An electron in a layer with image forces, an electric field and a Robin wall: Temple and Lehmann bounds

In effective atomic units, H = −½ d²/dz² − 0.25/z + ½z acts in the 1D continuum region 0 < z < 3, with ψ = 0 at z = 0 and ∂ψ/∂z = −ψ at z = 3. The 1/z term is the attraction to an image charge. The electric force is 0.5, towards the left wall. Enclose E, the lowest level.

Bounds, including intermediate ones, are rounded outwards (lower ones down, upper ones up). Gaps and percentages come from the printed numbers.

If E < ρ ≤ E₂, the second level, then (H − E)(H − ρ) ≥ 0. That gives Temple's E ≥ ⟨H⟩ − variance/(ρ − ⟨H⟩) whenever ⟨H⟩ < ρ. A polynomial with one node whose local energy Hψ/ψ is proved to exceed 2.16 shows that E₂ does too. Rounding down, take ρ = 2.1.

Put z = 3x and write ψ = f(x). On 0 < x < 1,
  Hf = [−2x f″ − (3 − 54x²)f]/(36x).
The measure is dx, and f needs f(0) = 0 and f′(1) = −3f(1). The first three basis functions are
  f₁ = 5x − 4x²,  Hf₁ = 1/36 + (1/3)x + (15/2)x² − 6x³
  f₂ = 6x² − 5x³,  Hf₂ = −2/3 + (7/6)x + (5/12)x² + 9x³ − (15/2)x⁴
  f₃ = 7x³ − 6x⁴,  Hf₃ = −(7/3)x + (41/12)x² + ½x³ + (21/2)x⁴ − 9x⁵
i, j | ⟨fᵢ, fⱼ⟩ | ⟨fᵢ, Hfⱼ⟩ | ⟨Hfᵢ, Hfⱼ⟩
1, 1 | 23/15 | 44/27 | 88247/45360
1, 2 | 31/30 | 137/112 | 11101/6480
2, 2 | 27/35 | 1075/1008 | 13607/7560
1, 3 | 16/21 | 4889/5040 | 136097/90720
2, 3 | 17/28 | 4619/5040 | 16963/10080
3, 3 | 1/2 | 4217/5040 | 286717/166320

Alone, f₁ has ⟨H⟩ = 220/207 ≈ 1.0628 and variance 0.1392. Subtracting 0.1392/1.037 ≈ 0.1342 gives E ≥ 0.928.
The 2×2 secular equation 350784ε² − 1110816ε + 736733 = 0 has roots 0.94561 and 2.2211 (rounded up), so E ≤ 0.94561. Lehmann's vector, which maximizes the Temple bound, is near
  f = 2f₁ − f₂ = 10x − 14x² + 5x³,
  Hf = 13/18 − ½x + (175/12)x² − 21x³ + (15/2)x⁴,
with ⟨H⟩ = 40705/41904 ≈ 0.97139 and variance 0.041214. Subtracting 0.041214/1.1286 ≈ 0.03652 gives E ≥ 0.9348.
The 3×3 secular equation 438912ε³ − 3371904ε² + 7180640ε − 4146061 = 0 has roots 0.94558, 2.2038 and 4.5331 (rounded up), so E ≤ 0.94558. Lehmann's vector is near
  f = 3f₁ − f₃ = 15x − 12x² − 7x³ + 6x⁴,
  Hf = 1/12 + (10/3)x + (229/12)x² − (37/2)x³ − (21/2)x⁴ + 9x⁵,
with ⟨H⟩ = 48803/49032 ≈ 0.9953 and variance 0.06108. Subtracting 0.06108/1.105 ≈ 0.0553 gives E ≥ 0.9400.

More polynomials close the gap, which is given relative to Δ = E₂ − E ≈ 1.22:
functions | Ritz upper | Temple with Ritz's vector | Lehmann lower | gap/Δ | seconds
1 | 1.07 | 0.92 | 0.92 | 0.12 | 0.002
2 | 0.9457 | 0.9180 | 0.9360 | 0.0080 | 0.003
3 | 0.9456 | 0.9164 | 0.9403 | 0.0043 | 0.003
4 | 0.9436 | 0.9410 | 0.9424 | 9.8e-4 | 0.004
6 | 0.943448 | 0.943422 | 0.943435 | 1.1e-5 | 0.006
8 | 0.9434470142 | 0.9434470101 | 0.9434470126 | 1.3e-9 | 0.01

At ρ = 2.1, raising the lower bound from 0.9403 to 0.9434470126 closes 59% of the 3-function gap.

Local-energy bounds on the same level as the outer wall moves:
outer wall's z | lower | upper
2.1 | 0.9893 | 0.9894
2.7 | 0.9462 | 0.9463
3 | 0.9434 | 0.9435
3.9 | 0.9465 | 0.9466
Enlarging the cavity from 3 to 3.9 raises the level, which couldn't happen with ψ = 0 on that wall.